Weighted clusters for the SU(3) Heisenberg model on a five-coordinated tetragonal net, J = (1, 0.6)

SU(3) spins, each with three colours, sit on an infinite five-coordinated tetragonal net. Its 3D cell has four sites (A1 to A4), and A2(0,1,0) is A2 shifted by (0,1,0) cells. Each cell's ten bonds form two symmetry classes:
class 1, J₁ = 1: A1–A2, A1–A2(0,1,0), A1–A3, A1–A3(−1,0,0), A2–A4, A2–A4(−1,0,0), A3–A4(0,0,−2), A3–A4(0,1,−2) (making separate nets)
class 2, J₂ = 0.6: A1–A4(0,1,−1), A2–A3(−1,0,1) (making dimers)
H = Σ J Pᵢⱼ counts each bond once. Pᵢⱼ swaps two sites' colours. Bound the ground-state energy per site, e.

Bounds are rounded outwards (lower ones down, upper ones up), and a tiny safety margin can shift even round values. Unless stated otherwise, gaps and percentages come from the printed numbers.

Let p₁, p₂ be the means of ⟨P⟩ over each class. Then e = 2p₁ + 0.3 p₂. The contents of Young diagrams with at most three rows show 4p₁ ≥ −2 on a four-arm star (A1, A2, A3, A2(0,1,0), A3(−1,0,0)) and 4p₁ + p₂ ≥ −2 on a five-arm star (A1, A2, A3, A2(0,1,0), A3(−1,0,0), A4(0,1,−1)). Multiplying by 0.2 and 0.3 and summing gives e ≥ −1.0000.

Any state bounds e from above. These repeat a unit along the given cell vectors, perhaps with commuting or disjoint gates on top, so that interval arithmetic can evaluate them on the infinite lattice.
optimized unit | repeated by | e ≤
eight unentangled spins | (1,0,0) (0,1,0) (0,0,2) | 10⁻⁶
one 10-site, one 9-site and one 5-site cluster | (1,0,1) (1,0,−2) (0,2,0) | −0.3529
one 10-site, one 9-site and one 5-site cluster joined by eight 3-site gates | (1,0,1) (1,0,−2) (0,2,0) | −0.4853

For Anderson's cluster bound, spread one cell's total couplings, 8 for p₁ and 1.2 for p₂, over the matching terms in a cluster, to make an operator W. Averaged over its symmetry copies, ⟨W⟩ = 4e in the ground state, so e ≥ λ/4 for its lowest eigenvalue λ. The weights can be tuned, and other terms added with weights that cancel over equivalent places, since neither changes that average. These are five of 38 clusters tried with tuned weights, each the best trade-off of bound and simplicity in its size range, except II, picked as a weaker contrast:
I, a class-1 bond with three of its eight neighbours: A1, A2, A3(−1,0,1), A3(−1,0,0), A2(0,1,0)
II, a class-2 bond with four of its eight neighbours: A1, A4(0,1,−1), A3, A2(0,1,0), A3(0,0,1), A2(0,1,−1)
III, a class-1 bond with five of its eight neighbours: A1, A2, A3(−1,0,1), A4(0,1,−1), A3(−1,0,0), A2(0,1,0), A3
IV, a class-1 bond with seven of its eight neighbours: A1, A2, A3(−1,0,1), A4(0,1,−1), A3(−1,0,0), A2(0,1,0), A3, A4, A4(−1,0,0)
V, a class-1 bond with its eight neighbours and one further site: A1, A2, A3(−1,0,1), A4(0,1,−1), A3(−1,0,0), A1(0,−1,0), A2(0,1,0), A3, A4, A4(−1,0,0), A3(0,0,1)

The table has certified lower bounds on e, with the number of free weights in brackets. The gap is from a row's best bound to the best trial state's energy, relative to 1.2520, that state's depth below the infinite-temperature energy 23/30.
cluster | sites | bonds by class | equal weights | tuned weights | added pair terms | added three-site terms | gap | seconds
I | 5 | 3+1 | −1.5955 | −1.4906 (2) | none free | none free | 80% | 0.1
II | 6 | 4+1 | −1.9283 | none free | none free | none free | 115% | <0.1
III | 7 | 4+2 | −1.1070 | −0.9758 (4) | −0.9740 (9) | −0.9682 (18) | 39% | 0.4
IV | 9 | 6+2 | −1.2278 | −0.9740 (6) | −0.9658 (18) | −0.9563 (36) | 38% | 2
V | 11 | 8+2 | −1.1693 | −0.9433 (8) | −0.9202 (33) | not run | 35% | 18
On V, tuned weights close 33% of the gap from −1.1693 and added pair terms 3.4%. The 5 sites of I beat the 6 of II by 0.4377.

Number the sites of V from 1 to 11. Each row's terms share its weight evenly.
for | terms | equal weight | mean in a ground state of that W | tuned weight
p₁ | 1–2 | 1 | 0.012 | 2.396
p₁ | 1–5 | 1 | −0.895 | 0.934
p₁ | 1–7 | 1 | −0.456 | 0.933
p₁ | 1–8 | 1 | −0.496 | 0.933
p₁ | 2–6 | 1 | −0.882 | 0.933
p₁ | 2–9 | 1 | −0.594 | 0.933
p₁ | 2–10 | 1 | −0.358 | 0.933
p₁ | 4–11 | 1 | −0.984 | 0.005
p₂ | 1–4 | 0.6 | 0.018 | 0.601
p₂ | 2–3 | 0.6 | −0.056 | 0.599
Equal weights let p₁ be −0.984 on 4–11 but 0.012 on the equivalent 1–2. Tuning gives these two terms the weights 0.0050 and 2.4, and both means become −0.463 in a mixture of the tuned W's lowest states. For the Young diagrams [6,3,2], [7,2,2], [5,3,3], [5,4,2], [4,4,3], W's lowest levels are −3.7732, −3.7665, −3.7623, −3.7597, −3.7574, and no other sector goes below the least of them. With these rounded weights, interval Cholesky factorization proves W ≥ −3.7733, so e ≥ −0.9434. The table's −0.9433 comes from a separate certificate, with the weights tuned to seven decimals.

That optimum still tells apart operators that the lattice makes equivalent. Added terms equalize the sets (a), (b) and (c) in turn, each the best of up to four tried, using eleven of the 25 further free weights.
set | added terms | mean just before its turn | weight
(a) | P on 2–4 | 0.220 | −0.017
(a) | P on 3–6 | 0.656 | 0.021
(a) | P on 3–9 | 0.656 | 0.021
(a) | P on 4–5 | 0.654 | −0.014
(a) | P on 6–11 | 0.177 | −0.011
(b) | P on 1–6 | 0.422 | 0.043
(b) | P on 2–7 | 0.389 | 0.058
(b) | P on 3–11 | 0.036 | −0.005
(b) | P on 5–8 | 0.0001 | −0.05
(b) | P on 9–10 | −0.019 | −0.046
(c) | P on 1–9 | 0.347 | 0.038
(c) | P on 2–8 | 0.373 | 0.058
(c) | P on 5–7 | −0.170 | −0.05
(c) | P on 6–10 | −0.233 | −0.046
The ten earlier weights are now 2.198, 1.073, 0.843, 0.844, 0.939, 0.932, 1.158, 0.013, 0.588, 0.612. With this rounding, W ≥ −3.7179, so e ≥ −0.9295, a gain of 0.0139. With unrounded weights, the three steps bring 15%, 46% and 39% of the gain. The table's −0.9202 comes from a separate certificate, with all 33 free weights tuned to seven decimals.

The best lower bound is the table's entry for V with added pair terms, whose certificate isn't printed. So −0.9202 ≤ e ≤ −0.4853, which is 0.4853 to 0.9202 below the unentangled state's 0. Diagonalizing 8 sites with periods (1,1,0) (1,−1,0) (0,0,1) gives an uncertified −0.5000.
uncertified mean | optimum of cluster V | best trial state | difference × coefficient in e
p₁ | −0.4411 | −0.2724 | 0.3374
p₂ | −0.1264 | 0.1980 | 0.0973
The last column adds up to 0.4347, which differs from cluster V's gap of 0.4349 owing to rounding.

Retuning cluster IV, without added terms, at other values of J₂ gives these bounds, beside its uncertified means:
J₂ | e ≥ | p₁ | p₂
0 | −1.0001 | −0.50 | 0.50
0.2 | −0.9828 | −0.50 | 0.13
0.4 | −0.9741 | −0.49 | 0.04
0.8 | −0.9826 | −0.47 | −0.13
1 | −1.0001 | −0.38 | −0.49
1.4 | −1.1722 | −0.28 | −0.87